The equation of state of the Hubbard model on a chain with triangles, hexagons and four sites per cell

Spin-½ electrons move on an infinite one-dimensional lattice with sites A, B, C and D in each cell. Each cell's bonds, with the far end's cell offset in brackets, are of five types:
  α: A–D, A–D(1)
  β: B–C
  γ: B–D
  δ: C–C(1)
  ζ: D–D(1)
Coordination numbers are 2 for A and B, 3 for C, and 5 for D.

  H = −Σ_bonds t T_ij + Σ_sites U d_i,

with T_ij = Σ_σ (c†_iσ c_jσ + h.c.), n_i = n_i↑ + n_i↓ and d_i = n_i↑ n_i↓. Here t = 1 and U = 6. Let e(n) be the ground-state energy per site at n electrons per site. What do bounds on it prove about the chemical potential, the charge gap at n = 5/4 and phase separation?

Bounds are rounded outwards (lower ones down, upper ones up), and the lines' intercepts down. Percentages come from the printed numbers.

Lower bounds come from Anderson's argument. In a symmetry-averaged state equivalent terms have equal means, so one cell of H − μ Σ n_i has the same mean as any cluster operator h with the same total coefficient for each type of term. That mean is at least the lowest level of h over all particle numbers, or the sum of these if several clusters share h. The coefficients are optimized on the sites A0 B0 D0 D1 (I) and C0 B1 C1 C2 (II), and then on A0 C0 D0 A1 B1 C1 D1 D2, there with T_ij and S_i·S_j allowed on further pairs (S_i the spin at i), in 20 s a point. Sites are named by position, so B1 is site B of cell 1. Upper bounds are from matrix-product states of bond dimension up to 56. The gap between the two is given relative to the energy that the upper bound gains over uncorrelated sites, filled at random so as to minimize just the on-site terms.

At n = 5/4, with sites numbered from 1 as listed, the coefficients on four sites, at μ = 5.36, round to
  h on I = −1.08 T_13 − 0.92 T_14 − T_23 − T_34 + 6 d_1 + 2.74 d_2 + 4.69 d_3 + 1.31 d_4 − 5.36 n_1 − 2.47 n_2 − 4.3 n_3 − 1.06 n_4.
  h on II = −T_23 − (T_13 + T_34)/2 + 3.26 d_2 + 0.67(d_1 + d_4)/2 + 5.33 d_3 − 2.89 n_2 − 0.6(n_1 + n_4)/2 − 4.76 n_3.
With 0, 1, 2, … electrons the lowest levels are about 0.00, −6.44, −11.55, −14.19, −15.698, −15.701, −14.93, −13.58, −11.64 on I; 0.00, −5.28, −8.59, −9.22, −9.50, −9.614, −9.615, −8.90, −7.24 on II. The proved minima give e ≥ [−15.7015 − 9.6154 + 5.36 × 5]/4 ≥ 0.370. A separate certificate, not shown, has less rounded coefficients, and its own minima over all particle numbers give 0.371.

The table's other lower bounds, including all those on 8 sites, come from separate certificates that are not shown. Unless stated otherwise, what follows uses the better lower bound in each row. Each certificate holds at every density, as a line of slope μ below e(n).
n | lower bound, 4 sites | lower bound, 8 sites | upper bound | uncorrelated sites | gap | the better bound's line
1/4 | −0.807 | −0.755 | −0.659 | 0 | 15% | −0.223 − 2.13n
1/2 | −1.317 | −1.094 | −0.935 | 0 | 17% | −0.701 − 0.786n
3/4 | −1.252 | −1.079 | −0.897 | 0 | 20% | −1.777 + 0.93n
1 | −0.745 | −0.674 | −0.504 | 0 | 34% | −3.824 + 3.15n
5/4 | 0.371 | 0.491 | 0.663 | 1.500 | 21% | −6.661 + 5.721n
3/2 | 1.979 | 2.069 | 2.181 | 3.000 | 14% | −8.272 + 6.894n
7/4 | 3.846 | 3.878 | 3.956 | 4.500 | 14% | −9.45 + 7.616n
Exactly, e(0) = 0 and e(2) = 6.

Since e is convex, its slopes on either side of n lie between those of any chords to a lower and a higher density. The best chords give:
  n = 1/4: μ ≥ (−0.755 − 0)/0.25 ≥ −3.02 and μ ≤ (−0.935 + 0.755)/0.25 ≤ −0.72
  n = 1/2: μ ≥ (−1.094 + 0.659)/0.25 ≥ −1.74 and μ ≤ (−0.897 + 1.094)/0.25 ≤ 0.79
  n = 3/4: μ ≥ (−1.079 + 0.935)/0.25 ≥ −0.58 and μ ≤ (−0.504 + 1.079)/0.25 ≤ 2.30
  n = 1: μ ≥ (−0.674 + 0.897)/0.25 ≥ 0.89 and μ ≤ (0.663 + 0.674)/0.25 ≤ 5.35
  n = 5/4: μ ≥ (0.491 + 0.504)/0.25 ≥ 3.98 and μ ≤ (2.181 − 0.491)/0.25 ≤ 6.76
  n = 3/2: μ ≥ (2.069 − 0.663)/0.25 ≥ 5.62 and μ ≤ (3.956 − 2.069)/0.25 ≤ 7.55
  n = 7/4: μ ≥ (3.878 − 2.181)/0.25 ≥ 6.78 and μ ≤ (6 − 3.878)/0.25 ≤ 8.49
The charge gap at n = 5/4, the jump of the slope, is at most 6.76 − 3.98 = 2.78. Chords cannot show that it is positive.

If two densities coexist, e is linear between them. That rules out these pairs, and any that enclose them:
  0 and 1/2: mixed with weights 1/2 and 1/2, they have energy at least −0.547, but e(1/4) ≤ −0.659;
  1/4 and 3/4: mixed with weights 1/2 and 1/2, they have energy at least −0.917, but e(1/2) ≤ −0.935;
  1/2 and 1: mixed with weights 1/2 and 1/2, they have energy at least −0.884, but e(3/4) ≤ −0.897;
  3/4 and 5/4: mixed with weights 1/2 and 1/2, they have energy at least −0.294, but e(1) ≤ −0.504;
  1 and 3/2: mixed with weights 1/2 and 1/2, they have energy at least 0.697, but e(5/4) ≤ 0.663;
  5/4 and 7/4: mixed with weights 1/2 and 1/2, they have energy at least 2.184, but e(3/2) ≤ 2.181;
  3/2 and 2: mixed with weights 1/2 and 1/2, they have energy at least 4.034, but e(7/4) ≤ 3.956.

At a given μ the density minimizes e − μn. A line a + sn and a trial value Φ of e − μn then require a + (s − μ)n ≤ Φ.
  At μ = 0 the state with n = 1/2 reaches −0.935, so n ≥ (−0.935 + 0.223)/(−2.13) ≥ 0.33 and n ≤ (−0.935 + 1.777)/0.93 ≤ 0.91.
  At μ = 2 the state with n = 1 reaches −2.504, so n ≥ (−2.504 + 1.777)/(0.93 − 2) ≥ 0.67 and n ≤ (−2.504 + 6.661)/(5.721 − 2) ≤ 1.12.
  At μ = 3.5 the state with n = 1 reaches −4.004, so n ≥ (−4.004 + 1.777)/(0.93 − 3.5) ≥ 0.86 and n ≤ (−4.004 + 6.661)/(5.721 − 3.5) ≤ 1.20.
  At μ = 5.5 the state with n = 5/4 reaches −6.212, so n ≥ (−6.212 + 3.824)/(3.15 − 5.5) ≥ 1.01 and n ≤ (−6.212 + 8.272)/(6.894 − 5.5) ≤ 1.48.